Lowest level of a polyomino of 14 squares with free and repulsive walls

· · · A ·
· · B C ·
D E F G H
I J K L M
N · · · ·

In the union of these 14 unit squares, a particle has the energy ∫|∇ψ|² + ∮αψ², so that ∂ψ/∂n + αψ = 0 on the boundary. Here α = 1 along the left of B; and α = 0 (free, or Neumann) on every other wall. Bound the lowest eigenvalue λ, in the continuum. Also bound s = ∫ψ² over the wall with α = 1, for the normalized ground state.

Bounds are rounded outwards (lower ones down, upper ones up). Gaps and the bounds on s come from the printed numbers.

A constant ψ gives λ ≤ (1×1)/14 = 1/14. Along a straight run of squares, the energy per unit probability is at least the lowest level of an interval with the same length and end coefficients.

direction | runs | length | α at the ends | level ≥
along x | A, N | 1 | 0, 0 | 0
along x | BC | 2 | 0, 1 | 0.2899
along x | DEFGH, IJKLM | 5 | 0, 0 | 0
along y | ACGL | 4 | 0, 0 | 0
along y | BFK, DIN | 3 | 0, 0 | 0
along y | EJ, HM | 2 | 0, 0 | 0

No square's two runs are cheaper than A's, so slicing gives only λ ≥ 0.

From above, try a piecewise bilinear ψ with these corner values:

 ·  ·  · 16 16  ·
 ·  ·  8 15 16  ·
18 17 13 15 17 18
18 18 17 17 17 18
19 18 18 17 18 18
19 19  ·  ·  ·  ·

Summed over A to N, ∫|∇ψ|² = (4 + 184 + 16 + 4 + 84 + 64 + 16 + 6 + 4 + 4 + 4 + 4 + 4 + 4)/6 = 67 and ∫ψ² = (8932 + 5938 + 8938 + 11344 + 9546 + 8680 + 9808 + 11028 + 11992 + 11344 + 10714 + 10714 + 11344 + 12658)/36 = 11915/3. The integral of ψ² is 337/3 where α = 1. So λ ≤ 538/11915 ≤ 0.04516.

Hersch's method gives each shared edge its own number p, and adds p∫ψ² over that edge to the energy on one side and −p∫ψ² on the other, which changes nothing in total. Each square then separates into intervals with these Robin coefficients at their ends (α at walls), and λ is at least the lowest square's level. The table gives each interval's two coefficients and its ground state, with rounded constants and coordinates measured within the square, and adds up the exact levels, each rounded down.

square | x ends: ground state | y ends: ground state | level ≥
A | (0, 0): 1 | (0.037, 0): cos(0.191(1−y)) | 0.0365
B | (1, −0.185): cos(0.701x − 0.96) | (−0.397, 0): cosh(0.675(1−y)) | 0.4917 − 0.4556 = 0.0361
C | (0.185, 0): cos(0.417(1−x)) | (−0.099, −0.037): cosh(0.372(1−y) − 0.10) | 0.1741 − 0.1386 = 0.0355
D | (0, 0.056): cos(0.234x) | (−0.019, 0): cosh(0.138(1−y)) | 0.0549 − 0.0192 = 0.0357
E | (−0.056, 0.159): cos(0.302x + 0.18) | (−0.054, 0): cosh(0.234(1−y)) | 0.0909 − 0.0550 = 0.0359
F | (−0.159, −0.071): cosh(0.486(1−x) − 0.15) | (−0.067, 0.397): cos(0.522y + 0.13) | −0.2366 + 0.2728 = 0.0362
G | (0.071, −0.059): cos(0.0882x − 0.68) | (−0.064, 0.099): cos(0.168y + 0.36) | 0.0077 + 0.0283 = 0.0360
H | (0.059, 0): cos(0.241(1−x)) | (−0.022, 0): cosh(0.149(1−y)) | 0.0578 − 0.0222 = 0.0356
I | (0, 0.056): cos(0.234x) | (−0.037, 0.019): cosh(0.137(1−y) + 0.14) | 0.0549 − 0.0189 = 0.0360
J | (−0.056, 0.041): cosh(0.132(1−x) + 0.32) | (0, 0.054): cos(0.230y) | −0.0174 + 0.0530 = 0.0356
K | (−0.041, 0.012): cosh(0.173(1−x) + 0.070) | (0, 0.067): cos(0.256y) | −0.0298 + 0.0655 = 0.0357
L | (−0.012, −0.014): cosh(0.161x − 0.074) | (0, 0.064): cos(0.250y) | −0.0261 + 0.0626 = 0.0365
M | (0.014, 0): cos(0.118(1−x)) | (0, 0.022): cos(0.148y) | 0.0139 + 0.0218 = 0.0357
N | (0, 0): 1 | (0, 0.037): cos(0.191y) | 0.0365

Hence λ ≥ 0.0355, set by C. Subdividing tightens this. Each row below uses the optimal p on its grid for the lower bound, and Rayleigh–Ritz with piecewise biquadratic functions for the upper one. Graded parts grow as 1:3:5:… from both ends.

parts per side | numbers p | functions | lower | upper | gap/upper | time
1 | 18 | 77 | 0.0360 | 0.0406 | 11% | 9 ms
2 equal | 92 | 265 | 0.0380 | 0.0401 | 5.2% | 20 ms
4 graded | 408 | 977 | 0.03913 | 0.03971 | 1.5% | 40 ms
8 graded | 1712 | 3745 | 0.03949 | 0.03965 | 0.40% | 0.1 s
16 graded | 7008 | 14657 | 0.039601 | 0.039640 | 0.098% | 0.7 s

If α = 1 is changed to β, the old ground state shows that the new level is at most 0.039640 + (β − 1)s.

β | lower | upper | hence
0.5 | 0.025457 | 0.025483 | s ≤ 0.0284
0.9 | 0.037272 | 0.037332 | s ≤ 0.0237
1.1 | 0.041682 | 0.041759 | s ≥ 0.0204
1.5 | 0.04861 | 0.04873 | s ≥ 0.0179

The best biquadratic trial state has s = 0.0221.